A sum of squares for the Hubbard model on the complete bipartite graph of 2 + 3 sites

The operator cᵢσ removes an electron of spin σ, with nᵢσ = c†ᵢσcᵢσ and nᵢ = nᵢ↑ + nᵢ↓. Summing over both spins, over all sites and over the bonds 1–3, 1–4, 1–5, 2–3, 2–4, 2–5, H = −Σ t(c†ᵢσcⱼσ + h.c.) + Σ U nᵢ↑nᵢ↓. There are N particles. Enclose the lowest eigenvalue E₀ for
  (a) t = 1 on 1–4, 2–4 and 3 elsewhere; U = 1; N = 4
  (b) t = 3 on 1–3, 2–3 and 1 elsewhere; U = 3; N = 2

Bounds are rounded outwards (lower ones down, upper ones up). Unless stated otherwise, percentages come from the rounded numbers as printed.

(a) The aim is to write the energy as a constant plus squares A†A, whose means cannot be negative. H is unchanged by complex conjugation, ↑ ↔ ↓ and the site permutations (1 2) and (3 5). Average the ground state over the group that these generate, and write ≃ between operators that then have equal means. Then H ≃ −48c†₁↑c₃↑ − 8c†₁↑c₄↑ + 2n₁↑n₁↓ + 2n₃↑n₃↓ + n₄↑n₄↓. Take
  A₁ = 3c₁↑ + 3c₂↑ − 3c₃↑ − c₄↑ − 3c₅↑
    A₁†A₁ = 9n₁↑ + 9n₂↑ + 9n₃↑ + n₄↑ + 9n₅↑ + (9c†₁↑c₂↑ − 9c†₁↑c₃↑ − 3c†₁↑c₄↑ − 9c†₁↑c₅↑ − 9c†₂↑c₃↑ − 3c†₂↑c₄↑ − 9c†₂↑c₅↑ + 3c†₃↑c₄↑ + 9c†₃↑c₅↑ + 3c†₄↑c₅↑ + h.c.) ≃ 18n₁↑ + 18n₃↑ + n₄↑ + 18c†₁↑c₂↑ − 72c†₁↑c₃↑ − 12c†₁↑c₄↑ + 12c†₃↑c₄↑ + 18c†₃↑c₅↑
  A₂ = 3c†₁↑ + 3c†₂↑ + 3c†₃↑ + c†₄↑ + 3c†₅↑
    A₂†A₂ = 37 − 9n₁↑ − 9n₂↑ − 9n₃↑ − n₄↑ − 9n₅↑ − (9c†₁↑c₂↑ + 9c†₁↑c₃↑ + 3c†₁↑c₄↑ + 9c†₁↑c₅↑ + 9c†₂↑c₃↑ + 3c†₂↑c₄↑ + 9c†₂↑c₅↑ + 3c†₃↑c₄↑ + 9c†₃↑c₅↑ + 3c†₄↑c₅↑ + h.c.) ≃ 37 − 18n₁↑ − 18n₃↑ − n₄↑ − 18c†₁↑c₂↑ − 72c†₁↑c₃↑ − 12c†₁↑c₄↑ − 12c†₃↑c₄↑ − 18c†₃↑c₅↑
Let W = A₁†A₁ + A₂†A₂, and compare it with the energy term by term:
operator | coefficient in W | in 3H
c†₁↑c₃↑ | −72 − 72 = −144 | −144
c†₁↑c₄↑ | −12 − 12 = −24 | −24
n₁↑n₁↓ | 0 | 6
n₃↑n₃↓ | 0 | 6
n₄↑n₄↓ | 0 | 3
n₁↑ | 18 − 18 = 0 | 0
c†₁↑c₂↑ | 18 − 18 = 0 | 0
n₃↑ | 18 − 18 = 0 | 0
c†₃↑c₄↑ | 12 − 12 = 0 | 0
c†₃↑c₅↑ | 18 − 18 = 0 | 0
n₄↑ | 1 − 1 = 0 | 0
1 | 37 | 0
So 3H ≃ W − 37 + 6n₁↑n₁↓ + 6n₃↑n₃↓ + 3n₄↑n₄↓. As ⟨W⟩ ≥ 0 and products of n's have means in [0, 1] and the other terms in [−½, ½], E₀ ≥ −37/3 ≥ −12.3334.

For an upper bound, take the product (unnormalized; a ket lists its sites' occupations 0, ↑, ↓ or 2, and its own creation operators stand in the order of those sites, ↑ before ↓):
  |20⟩ + |↑↓⟩ − |↓↑⟩ + |02⟩ on sites 1 and 3, with ⟨c†₁↑c₃↑⟩ = ⟨c†₁↓c₃↓⟩ = 1/2, ⟨n₁↑n₁↓⟩ = ⟨n₃↑n₃↓⟩ = 1/4
  6|200⟩ + 2|↑↓0⟩ + 6|↑0↓⟩ − 2|↓↑0⟩ − 6|↓0↑⟩ + |020⟩ + 2|0↑↓⟩ − 2|0↓↑⟩ + 5|002⟩ on sites 2, 4 and 5, with ⟨c†₂↑c₄↑⟩ = ⟨c†₂↓c₄↓⟩ = 13/75, ⟨c†₂↑c₅↑⟩ = ⟨c†₂↓c₅↓⟩ = 7/15, ⟨n₂↑n₂↓⟩ = 6/25, ⟨n₄↑n₄↓⟩ = 1/150, ⟨n₅↑n₅↓⟩ = 1/6
The blocks are created one after another. Between two of them, hopping has mean 0, and densities are independent. This gives −12·(1/2) − 4·(13/75) − 12·(7/15) = −922/75 from the hopping and 2·(1/4) + 6/25 + 1/150 + 1/6 = 137/150 from the interaction. So ⟨H⟩ = −11.38.

Hence −12.3334 ≤ E₀ ≤ −11.38, a gap of 7.8% of the energy that the trial state gains by hopping (12.293). Numerically (uncertified) E₀ ≈ −11.8348, so the lower bound has 52% of the slack. Of the unrounded lower bound's slack in the ground state, in shares rounded to add up, the squares in turn hold 1%, 3%, and the leftover terms 96%.

(b) H is unchanged by complex conjugation, ↑ ↔ ↓ and the site permutations (1 2) and (4 5). Average the ground state over the group that these generate, and write ≃ between operators that then have equal means. Then H ≃ −24c†₁↑c₃↑ − 16c†₁↑c₄↑ + 6n₁↑n₁↓ + 3n₃↑n₃↓ + 6n₄↑n₄↓. Take
  A₁ = 2n₅↑ − c†₅↑c₁↑ (a G condition, as squares of one-body operators are called)
    A₁†A₁ = n₁↑ + 4n₅↑ − n₁↑n₅↑ − (2c†₁↑c₅↑ + h.c.) ≃ n₁↑ + 4n₄↑ − 4c†₁↑c₄↑ − n₁↑n₄↑
  A₂ = 1 − n₂↓ − n₃↓ − c†₂↑c₃↑ − c†₃↑c₂↑ (a G condition)
    A₂² = 1 + n₂↑ − n₂↓ + n₃↑ − n₃↓ − 2n₂↑n₃↑ + 2n₂↓n₃↓ − (2c†₂↑c₃↑ − 2n₂↓c†₂↑c₃↑ − 2n₃↓c†₂↑c₃↑ + h.c.) ≃ 1 − 4c†₁↑c₃↑ + 4n₁↑c†₁↓c₃↓ + 4n₃↑c†₁↓c₃↓
  A₃ = 4n₁↓ − 5n₃↓ − 3c†₁↓c₃↓ + 6c†₃↓c₁↓ + 2n₁↑n₁↓ − n₃↑n₃↓
    A₃†A₃ = 52n₁↓ + 34n₃↓ + 20n₁↑n₁↓ − 85n₁↓n₃↓ + 11n₃↑n₃↓ − 20n₁↑n₁↓n₃↓ − 8n₁↓n₃↑n₃↓ − 4n₁↑n₁↓n₃↑n₃↓ − (42c†₁↓c₃↓ + 6n₁↑c†₁↓c₃↓ + 6n₃↑c†₁↓c₃↓ + h.c.) ≃ 52n₁↑ + 34n₃↑ − 84c†₁↑c₃↑ + 20n₁↑n₁↓ − 85n₁↑n₃↑ + 11n₃↑n₃↓ − 12n₁↑c†₁↓c₃↓ − 12n₃↑c†₁↓c₃↓ − 20n₁↑n₁↓n₃↑ − 8n₁↑n₃↑n₃↓ − 4n₁↑n₁↓n₃↑n₃↓
  (Σn − 2) ≃ −2 + 4n₁↑ + 2n₃↑ + 4n₄↑, whose mean is 0
Let W = 16A₁†A₁ + 3A₂² + A₃†A₃ − 17(Σn − 2):
operator | in W | in 4H
c†₁↑c₃↑ | 3·(−4) − 84 = −96 | −96
c†₁↑c₄↑ | 16·(−4) = −64 | −64
n₁↑n₁↓ | 20 | 24
n₃↑n₃↓ | 11 | 12
n₄↑n₄↓ | 0 | 24
n₄↑ | 16·4 − 17·4 = −4 | 0
n₁↑ | 16 + 52 − 17·4 = 0 | 0
n₁↑n₄↑ | 16·(−1) = −16 | 0
n₁↑c†₁↓c₃↓ | 3·4 − 12 = 0 | 0
n₃↑c†₁↓c₃↓ | 3·4 − 12 = 0 | 0
n₁↑n₃↑ | −85 | 0
n₁↑n₃↑n₃↓ | −8 | 0
n₃↑ | 34 − 17·2 = 0 | 0
n₁↑n₁↓n₃↑ | −20 | 0
n₁↑n₁↓n₃↑n₃↓ | −4 | 0
1 | 3 − 17·(−2) = 37 | 0
So 4H ≃ W − 37 + 4n₄↑ + 4n₁↑n₁↓ + 85n₁↑n₃↑ + 16n₁↑n₄↑ + n₃↑n₃↓ + 24n₄↑n₄↓ + 20n₁↑n₁↓n₃↑ + 8n₁↑n₃↑n₃↓ + 4n₁↑n₁↓n₃↑n₃↓. Thus E₀ ≥ −37/4 = −9.25.

For an upper bound, fill the orbital (2, 2, 2, 1, 1) with both spins. Then γᵢⱼ = ⟨c†ᵢcⱼ⟩ for one spin is the sum of vᵢvⱼ/|v|² over the orbitals v, so γ₁₁ = γ₂₂ = γ₃₃ = γ₁₃ = γ₂₃ = 2/7, γ₄₄ = γ₅₅ = 1/14, γ₁₄ = γ₁₅ = γ₂₄ = γ₂₅ = 1/7. By Wick's theorem, ⟨nᵢnⱼ⟩ = γᵢᵢγⱼⱼ − γᵢⱼ², without the last term for opposite spins, so ⟨n₁↑n₁↓⟩ = ⟨n₂↑n₂↓⟩ = ⟨n₃↑n₃↓⟩ = 4/49, ⟨n₄↑n₄↓⟩ = ⟨n₅↑n₅↓⟩ = 1/196. This gives −24·(2/7) − 16·(1/7) = −64/7 from the hopping and 9·(4/49) + 6·(1/196) = 75/98 from the interaction. So ⟨H⟩ = −821/98 ≤ −8.3775.

Hence −9.25 ≤ E₀ ≤ −8.3775, a gap of 9.5% of the energy that the trial state gains by hopping (9.143). Numerically E₀ ≈ −8.6452, so the lower bound has 69% of the slack. The squares hold 3%, 60%, 14%, and the leftover terms 23%.